Exactly solvable pieces for the spin-2 Heisenberg model on the kagome lattice with bonds across the hexagons, J = (1, 1)

Spins 2 sit on the infinite kagome lattice with bonds across the hexagons. Its 2D cell has three sites (A1 to A3), and A2(0,1) is A2 shifted by (0,1) cells. Each cell's nine bonds form two symmetry classes:
class 1, J₁ = 1: A1–A2, A1–A2(0,1), A1–A3, A1–A3(−1,1), A2–A3, A2–A3(−1,0) (making a connected net)
class 2, J₂ = 1: A1–A1(1,0), A2–A2(1,−1), A3–A3(0,1) (diameters of the hexagons, making chains)
H = Σ J Sᵢ·Sⱼ counts each bond once, with ħ = 1. Bound the ground-state energy per site, e.

Decimal bounds are rounded outwards (lower ones down, upper ones up). Gaps and percentages come from the printed numbers.

Let cₖ be the mean of ⟨S·S⟩ over class k. The classes have 2 and 1 bonds per site, so e = 2c₁ + c₂. An operator inequality on a small piece, averaged over its symmetry copies, constrains c₁ and c₂ in any state. Minimizing e under such constraints gives a lower bound. A piece's sites are numbered as listed, and a sum of spins shares its letter with its quantum number.

Single bonds allow −6 ≤ c₁, c₂ ≤ 4, so e ≥ −18, with the optimum c = (−6, −6).

Stars.
(a) On the six-arm star {A1, A2, A3, A1(1,0), A1(−1,0), A2(0,1), A3(−1,1)}, K = S₂+…+S₇ and T = S₁+K give S₁·K = (1/2)T(T+1) − (1/2)K(K+1) − 3, with minimum −26 at (K, T) = (12, 10) (next −24 at (11, 9), then −22 at (10, 8)). Its bonds 1–2, 1–3, 1–6, 1–7 (class 1) and 1–4, 1–5 (class 2) give 4c₁ + 2c₂ ≥ −26, which the last optimum's −36 violates.
By (a), e = (1/2)(4c₁ + 2c₂) ≥ −13, now at c = (−4, −5).

Simplices.
(b) On the triangle {A1, A2, A3}, T = S₁+S₂+S₃ gives S₁·S₂ + S₁·S₃ + S₂·S₃ = (1/2)T(T+1) − 9, with minimum −9 at T = 0 (next −8 at 1, then −6 at 2). Its three bonds of class 1 give 3c₁ ≥ −9, which the last optimum's −12 violates.
The new optimum also rests on a piece of an earlier kind.
(c) On the two-arm star {A1, A1(1,0), A1(−1,0)}, K = S₂+S₃ and T = S₁+K give S₁·K = (1/2)T(T+1) − (1/2)K(K+1) − 3, with minimum −10 at (K, T) = (4, 2) (next −8 at (3, 1), then −7 at (4, 3)). Its two bonds of class 2 give 2c₂ ≥ −10, which the last optimum's −10 just meets.
By (c) and (b), e = (1/2)(2c₂) + (2/3)(3c₁) ≥ −5 − 6 = −11, now at c = (−3, −5).

Complete multipartite pieces gain nothing, as c = (−3, −5) still satisfies all 3 inequalities kept for these pieces, which aren't listed here.

Pieces with weighted inner bonds.
(d) On the 5-site piece {A1, A1(1,0), A1(−1,0), A2, A3}, K = S₄+S₅, L = S₂+S₃+K and T = S₁+L give 3S₁·L + 2S₄·S₅ = (3/2)T(T+1) − (3/2)L(L+1) + K(K+1) − 21, with minimum −48 at (K, L, T) = (2, 6, 4) and (3, 7, 5) (next −46 at (1, 5, 3) and (4, 8, 6)). Its bonds 1–4, 1–5, 4–5 (class 1) and 1–2, 1–3 (class 2), counted with their weights, give 8c₁ + 6c₂ ≥ −48, which the last optimum's −54 violates.
(e) On the 7-site piece {A1, A1(1,0), A1(−1,0), A2, A3, A2(0,1), A3(−1,1)}, K = S₄+S₅, L = S₆+S₇, M = S₂+S₃+K+L and T = S₁+M give 3S₁·M + 2S₆·S₇ + 2S₄·S₅ = (3/2)T(T+1) − (3/2)M(M+1) + L(L+1) + K(K+1) − 33, with minimum −66 at (K, L, M, T) = (2, 2, 8, 6), (2, 3, 9, 7) and (3, 3, 10, 8) (next −64), up to swapping like groups of sites. Its bonds 1–4, 1–5, 1–6, 1–7, 4–5, 6–7 (class 1) and 1–2, 1–3 (class 2), counted with their weights, give 16c₁ + 6c₂ ≥ −66, which the last optimum's −78 violates.
By (d) and (e), e = (1/12)(8c₁ + 6c₂) + (1/12)(16c₁ + 6c₂) ≥ −4 − 11/2 = −19/2, now at c = (−9/4, −5).

Trial states give upper bounds.
Point the spins in a plane, with A1 at 0°, A2 at 120°, A3 at 240°, and turn them by 240° and 120° per cell along the two axes. Then c₁ = 4cos 120° and c₂ = 4cos 120°, so e ≤ −6.
Put A3 down and A1 and A2 up, reversing with each step along the second axis. Then 4 of 6 and 2 of 3 bonds are antiparallel, so c = (−4/3, −4/3) and e ≤ −4.
On each antiparallel bond, with i up and j down, now apply exp(−2iθ SˣᵢSʸⱼ), and write s = sin θ, u = cos θ. These gates commute, and a partner of spin S shortens a site's mean spin by u^(2S). Summing 2S over a site's partners gives m = 8 (A1) and 20 (A2, A3). With g = uᵐ⁻¹, a gated bond's ⟨S·S⟩ is multiplied by gᵢgⱼ + s(gᵢ + gⱼ), and any other's by u^(2S) for each partner that its ends don't share:
  c₁ = (4/3)u²⁰ − (4/3)u²⁶ − (4/3)u³⁸ − (4/3)su⁷ − 4su¹⁹
  c₂ = (4/3)u¹⁶ − (8/3)u³⁸ − (16/3)su¹⁹
At s = 0.08, c ≈ (−1.561715, −1.495261) and e ≤ −4.6186.
Or isolate the complete bipartite graph of 2 + 3 sites {A3, A2(0,1), A1, A2(1,0), A3(0,1)}, repeated by (1,0) and (1,−2), and leave the other spin unpolarized. Rotation-averaged ground states make all other bonds vanish. On {A3, A2(0,1), A1, A2(1,0), A3(0,1)}, K = S₁+S₂, L = S₃+S₄+S₅ and T = K+L give K·L = (1/2)T(T+1) − (1/2)L(L+1) − (1/2)K(K+1), with minimum −28 at (K, L, T) = (4, 6, 2). So e ≤ (−28)/6 = −14/3 < −4.6666.

Each row keeps the pieces above it, except in the last column. Gaps run from the exact fractions above to the −6 of the coplanar state, relative to its magnitude.
pieces added | inequalities kept for these pieces (the strongest for each left side) | e ≥ | gap | e ≥ from these and single bonds
single bonds | 4 | −18.0000 | 200% | −18.0000
stars | 6 | −13.0000 | 117% | −13.0000
simplices | 1 | −11.0000 | 83% | −12.0000
complete multipartite pieces | 3 | −11.0000 | 83% | −14.0000
pieces with weighted inner bonds | 23 | −9.5000 | 58% | −9.5000
The last column also rests on:
  4c₁ + 2c₂ ≥ −28, from equal weights on the complete bipartite graph of 2 + 3 sites {A1, A2(1,0), A3, A1(1,0), A2(0,1)}
  for simplices, e = c₂ + (2/3)(3c₁) ≥ −6 − 6 = −12
  for complete multipartite pieces, e = (1/2)(4c₁ + 2c₂) ≥ −14
Of the inequalities kept in all rows together, 27 aren't printed above, as no bound in the table needs them.

So −9.5000 ≤ e ≤ −6.0000. The coplanar state, with c = (−2, −2), leaves slack 20 in (d) and 22 in (e). Multiplied by 1/12 and 1/12, that is 48% and 52% of the gap of 7/2. With e ≤ −6, single bonds and the lettered inequalities force −3.000 ≤ c₁ ≤ −0.500; −5.000 ≤ c₂ ≤ 0.000.

Varying J₂ alone also uses:
  16c₁ ≥ −42, from weights 3 (1–2, 1–3, 1–4, 1–5) and 2 (2–3, 4–5) on the bow tie {A1, A2, A3, A2(0,1), A3(−1,1)}
The bound is then a broken line:
J₂ | optimal c | e ≥
0 to 3/4 | (−21/8, −4) | −21/4 − 4J₂
3/4 to 2 | (−9/4, −5) | −9/2 − 5J₂